Extinction rate of a population with infection, erosion and death by isolation

Each site of an infinite chain is empty (0) or holds a particle (1). Strings of adjacent sites change as follows:
1 → 0 at rate 1
10 → 11 and 01 → 11 at rate 1 each
10 → 00 and 01 → 00 at rate 1 each
010 → 000 at rate 0.75
Bound the gap α above the empty state: the supremum of the rates at which the mean particle number decays exponentially from every finite start.

Bounds are rounded outwards (lower ones down, upper ones up). Percentages come from the printed bounds.

Let [w] count the occurrences of a pattern w, with * for any site, and let a prime denote the expected rate of change. Empty sites can be eliminated, as in [10] = [1] − [11]. Then
[1]′ = −1.75[1] + 1.5[11] − 0.75[111]
[11]′ = 2[1] − 6[11] + 2[1*1]
[1*1]′ = 2[11] − 7.5[1*1] + 1.5[111] + 2[1**1] + 0.75[1*11] + 0.75[11*1] − 1.5[1111]
[111]′ = 2[11] + 2[1*1] − 9[111] + [1*11] + [11*1]

Lower bounds. These equations need not close. It is enough to find a combination F, at least a multiple of the particle number, with F′ ≤ −γF in every finite configuration; then α ≥ γ.
- F = [1] has F′ = −1.75[1] + 1.5[11] − 0.75[111]. On the configurations 1, 11, 101, 111, 1001, 1011, 1101, 1111, −F′/F is 1.75, 1.00, 1.75, 1.00, 1.75, 1.25, 1.25, 1.00. In general −F′ − F = 0.75[010] ≥ 0, so α ≥ 1.
- F = 15[1] + 4[11] + [1*1] − 2[111] = 15[1] + 3[11] + [011] + [101] has F′ = −18.25[1] − 3.5[11] − 3.5[1*1] + 8.25[111] + 2[1**1] − 1.25[1*11] − 1.25[11*1] − 1.5[1111]. On the configurations 1, 11, 101, 111, 1001, 1011, 1101, 1111, −F′/F is 1.22, 1.18, 1.29, 1.10, 1.15, 1.22, 1.22, 1.09. In general −F′ − 1.05F = 0.4[01] + 0.1[010] + 2.95[101] + 2[0001] + 0.75[0101] + 1.9[0110] + 0.75[1010] + 0.1[1111] ≥ 0, so α ≥ 1.05.

Upper bounds. Ending the process once its particles span more than 3 sites only speeds the decay. The shapes 1, 11, 101, 111 then have the generator G = [[−5.75,2,0,0], [4,−6,0,2], [7.5,0,−11.5,2], [0,4,1,−7]]. The vector f = (14, 26, 16, 24) has −Gf = (28.5, 52, 31, 48) ≤ 2.04f, so α ≤ 2.04. Widths 2, 4, 6, 9, 12 with f optimized give 3.05, 1.57, 1.25, 1.154, 1.1418 (the last in 4 s).

An F with F′ ≥ −γF likewise gives α ≤ γ. Linear programs over the patterns up to each length, verified in integers, give:
length | α ≥ | α ≤ | seconds
1 | 1.00 | 1.75 | 0.2
2 | 1.00 | 1.212 | 0.2
3 | 1.087 | 1.150 | 0.2
4 | 1.114 | 1.1415 | 0.2
5 | 1.124 | 1.1406 | 0.3
6 | 1.1314 | 1.1403 | 0.7
8 | 1.1378 | 1.1401 | 14

So 1.1378 ≤ α ≤ 1.1401, a width of 0.20% of the upper bound. Counts of single sites reach 88% of the upper bound.